The saturation field of a spin-½ Heisenberg strip with four sites and one heptagon per cell

Each cell n ∈ ℤ has spins aₙ, bₙ, cₙ and dₙ of length ½ (ħ = 1), and

H = H₀ − h Sᶻ_total, with H₀ = Σₙ [aₙ·bₙ + bₙ·cₙ + aₙ·dₙ + dₙ·cₙ₊₁ + cₙ·aₙ₊₁].

Bracket h_sat, the least h at which the polarized state is a ground state.

Upper bounds are rounded up.

The polarized state has ⟨H₀⟩ = 1.25 per cell. A magnon (one spin lowered by a step) of momentum k costs an eigenvalue of h + T, where the Hermitian matrix T has

T_aa = −1.5, T_bb = −1, T_cc = −1.5, T_dd = −1, T_ab = 0.5, T_ac = 0.5 e^(−ik), T_ad = 0.5, T_bc = 0.5, T_bd = 0, T_cd = 0.5 e^(−ik).

With u = cos k, det(h + T) = h⁴ − 5h³ + 8h² + 0.5u²h + 0.25uh − 4.75h − 0.5u² − 0.375u + 0.875. This is h(h − 1)(h − 2)² at k = 0 and (h² − 3h + 1.5)(h² − 2h + 0.5) at k = π. Over all k, the largest root in h occurs at k ≈ 0.554π. Below it a magnon lowers the energy, so h_sat ≥ h₁ ≈ 2.52015.

For each spin let ν = ½ − Sᶻ and β = S⁺. Then, summing the quadratic form over sites, H = const + β†(h + T)β + V, with

V = Σₙ [ν(aₙ)ν(bₙ) + ν(bₙ)ν(cₙ) + ν(aₙ)ν(dₙ) + ν(dₙ)ν(cₙ₊₁) + ν(cₙ)ν(aₙ₊₁)].

Every part is nonnegative at h₁, so h_sat = h₁ exactly.

For comparison, H is the sum of the translates of

K = a₂·b₂ + b₂·c₂ + a₂·d₂ + d₁·c₂ + c₁·a₂ − h[aᶻ₂ + bᶻ₂ + (1/2) (cᶻ₁ + cᶻ₂ + dᶻ₁ + dᶻ₂)],

whose polarized state lies below all its states with 1, 2, 3 and 4 magnons beyond h ≈ 2.8594, 2.537, 1.901 and 1.372 respectively (no larger number needs more than the highest of these), so h_sat ≤ 2.860. Adding to K the best terms that cancel between translates gives 2.52016.

With coupling g on cₙ·aₙ₊₁, the cluster a₁…d₂ confirms each h₁ as h_sat to 0.00001:

g | h₁ | reached at
−1 | 2 | k = 0
0.25 | 2.0457 | k ≈ 0.427π
0.5 | 2.1814 | k ≈ 0.512π
1.5 | 2.9114 | k ≈ 0.566π
2 | 3.3358 | k ≈ 0.572π
3 | 4.2415 | k ≈ 0.576π